A colour centre with 10 nuclei, in a field

An electron spin 1/2 has H = 200 Sᶻ + Σ A S·I (model values, MHz) with 1 × ¹³C (I = 1/2, A = 30), 1 × ¹³C (I = 1/2, A = 8), 3 × ¹³C (I = 1/2, A = 6), 3 × ¹³C (I = 1/2, A = 4), 1 × ¹³C (I = 1/2, A = 2) and 1 × ¹⁵N (I = 1/2, A = −40). Bound the lowest energy E at M = Sᶻ + Σ Iᶻ = −7/2, 1/2 and 5/2.

Bounds are rounded outwards (lower ones down, upper ones up), and the pieces' minima and the coefficients in Hψ/ψ are rounded down. Gains and percentages come from the printed bounds.

A star of bonds has no sign problem, so by Perron–Frobenius each group's total spin K is maximal in the lowest state, K = (1/2, 1/2, 3/2, 3/2, 1/2, 1/2). Give each a piece A S·K + βSᶻ − μm, with m = Sᶻ + Kᶻ. These sum to H − μM if Σβ = 200 + 5μ, and then E ≥ μM + the sum of their minima. Their lower Breit–Rabi levels are −A/4 − μm − ½√(A²(K+½)² + 2Aβm + β²), or AK/2 ± β/2 − μm in the stretched states m = ±(K+½). With μ = 0, β = (110, 30, 32, 21, 7, 0) gives E ≥ −64.509 − 17.525 − 21.198 − 13.972 − 4.141 − 10.000 = −131.345 at every M.

Barta's bound is E ≥ min Hψ/ψ for any ψ > 0, with the off-diagonal elements made negative. View a group as 2K qubits with n up, and take ψ = Π zⁿ. To the diagonal energy, flip-flops add −Σ|A|z(2K − n)/2 with the electron up, and −Σ|A|n/(2z) with it down.

M = −7/2. The basis state Sᶻ = −1/2, Kᶻ = (1/2, 1/2, −3/2, −3/2, −1/2, −1/2) gives E ≤ −(200 + 30×1/2 + 8×1/2 − 6×3/2 − 4×3/2 − 2×1/2 + 40×1/2)/2 = −111.5. With μ = −4.5 the minima are:
  A = 30, β = 128.58, at m = 0: −7.5 − ½√(30² + 128.58²) ≥ −73.517
  A = 8, β = 31.5, at m = −1 (stretched): 2 − 15.75 − 4.5 ≥ −18.250
  A = 6, β = 22.5, at m = −2 (stretched): 4.5 − 11.25 − 9 ≥ −15.750
  A = 4, β = 6.3, at m = −2 (stretched): 3 − 3.15 − 9 ≥ −9.150
  A = 2, β = −3.21, at m = −1 (stretched): 0.5 + 1.605 − 4.5 ≥ −2.395
  A = −40, β = −8.17, at m = −1 (stretched): −10 + 4.085 − 4.5 ≥ −10.415
So E ≥ −73.517 − 18.250 − 15.750 − 9.150 − 2.395 − 10.415 + 15.75 = −113.727. With z = (8.76, 7.93, 1.99, 0.799, 0.285, 1), Hψ/ψ is at least:
  electron up, Σn = 1: −113.609 + 146.4n₁ + 35.72n₂ + 8.97n₃ + 3.598n₄ + 1.285n₅, least at (0, 0, 0, 0, 0, 1): −113.609
  electron down, Σn = 2: −92.5 − 16.713n₁ − 4.505n₂ − 4.508n₃ − 4.504n₄ − 4.509n₅, least at (1, 0, 0, 0, 1, 0): −113.722
So E ≥ −113.722 by Barta. Diagonalizing 23 states certifies [−112.74876, −112.74875], with ⟨Kᶻ⟩ ≈ (0.49, 0.48, −1.48, −1.50, −0.50, −0.50).

M = 1/2. The basis state Sᶻ = −1/2, Kᶻ = (1/2, 1/2, 3/2, −1/2, −1/2, −1/2) gives E ≤ −(200 + 30×1/2 + 8×1/2 + 6×3/2 − 4×1/2 − 2×1/2 + 40×1/2)/2 = −122.5. With μ = −2.1 the minima are:
  A = 30, β = 106, at m = 0: −7.5 − ½√(30² + 106²) ≥ −62.582
  A = 8, β = 28.5, at m = 0: −2 − ½√(8² + 28.5²) ≥ −16.801
  A = 6, β = 31, at m = 1: −1.5 + 2.1 − ½√(12² + 372 + 31²) ≥ −18.616
  A = 4, β = 28, at m = −1: −1 − 2.1 − ½√(8² − 224 + 28²) ≥ −15.590
  A = 2, β = 0, at m = −1 (stretched): 0.5 + 0 − 2.1 ≥ −1.600
  A = −40, β = −4, at m = −1 (stretched): −10 + 2 − 2.1 ≥ −10.100
So E ≥ −62.582 − 16.801 − 18.616 − 15.590 − 1.600 − 10.100 − 1.05 = −126.339. With z = (7.2, 7.2, 7.7, 12, 1, 1), Hψ/ψ is at least:
  electron up, Σn = 5: −206.6 + 123n₁ + 32.8n₂ + 26.1n₃ + 26n₄ + 2n₅, least at (0, 0, 0, 3, 1, 1): −126.6
  electron down, Σn = 6: −92.5 − 17.084n₁ − 4.556n₂ − 3.39n₃ − 2.167n₄ − 2n₅, least at (1, 1, 3, 1, 0, 0): −126.477
So E ≥ −126.6 by Barta. Diagonalizing 98 states certifies [−123.78755, −123.78754], with ⟨Kᶻ⟩ ≈ (0.49, 0.50, 1.49, −0.49, −0.50, −0.50).

M = 5/2. The basis state Sᶻ = −1/2, Kᶻ = (1/2, 1/2, 3/2, 3/2, −1/2, −1/2) gives E ≤ −(200 + 30×1/2 + 8×1/2 + 6×3/2 + 4×3/2 − 2×1/2 + 40×1/2)/2 = −126.5. With μ = −1.7 the minima are:
  A = 30, β = 111.5, at m = 0: −7.5 − ½√(30² + 111.5²) ≥ −65.233
  A = 8, β = 29, at m = 0: −2 − ½√(8² + 29²) ≥ −17.042
  A = 6, β = 32, at m = 1: −1.5 + 1.7 − ½√(12² + 384 + 32²) ≥ −19.498
  A = 4, β = 21, at m = 1: −1 + 1.7 − ½√(8² + 168 + 21²) ≥ −12.272
  A = 2, β = 1, at m = −1 (stretched): 0.5 − 0.5 − 1.7 ≥ −1.700
  A = −40, β = −3, at m = −1 (stretched): −10 + 1.5 − 1.7 ≥ −10.200
So E ≥ −65.233 − 17.042 − 19.498 − 12.272 − 1.700 − 10.200 − 4.25 = −130.195. With z = (8.47, 10.9, 14.8, 22.7, 1, 1), Hψ/ψ is at least:
  electron up, Σn = 7: −368.55 + 142.05n₁ + 47.6n₂ + 47.4n₃ + 47.4n₄ + 2n₅, least at (0, 0, 3, 2, 1, 1): −129.55
  electron down, Σn = 8: −92.5 − 16.771n₁ − 4.367n₂ − 3.203n₃ − 2.089n₄ − 2n₅, least at (1, 1, 3, 3, 0, 0): −129.514
So E ≥ −129.55 by Barta. Diagonalizing 49 states certifies [−127.72390, −127.72389], with ⟨Kᶻ⟩ ≈ (0.49, 0.50, 1.50, 1.50, −0.50, −0.50).

Each bound's distance from the upper end of E's enclosure, relative to that end's gain below the basis state. The last two bounds optimize a log ψ that is quadratic in the n's:
M | gain | pieces | Barta | quadratic, lower | quadratic, upper
−7/2 | 1.24875 | 78% | 78% | −112.74876 (<0.01%) | −112.74875 (<0.01%)
1/2 | 1.28754 | 198% | 218% | −123.882 (7.3%) | −123.78709 (0.035%)
5/2 | 1.22389 | 202% | 149% | −127.7255 (0.13%) | −127.72379 (<0.01%)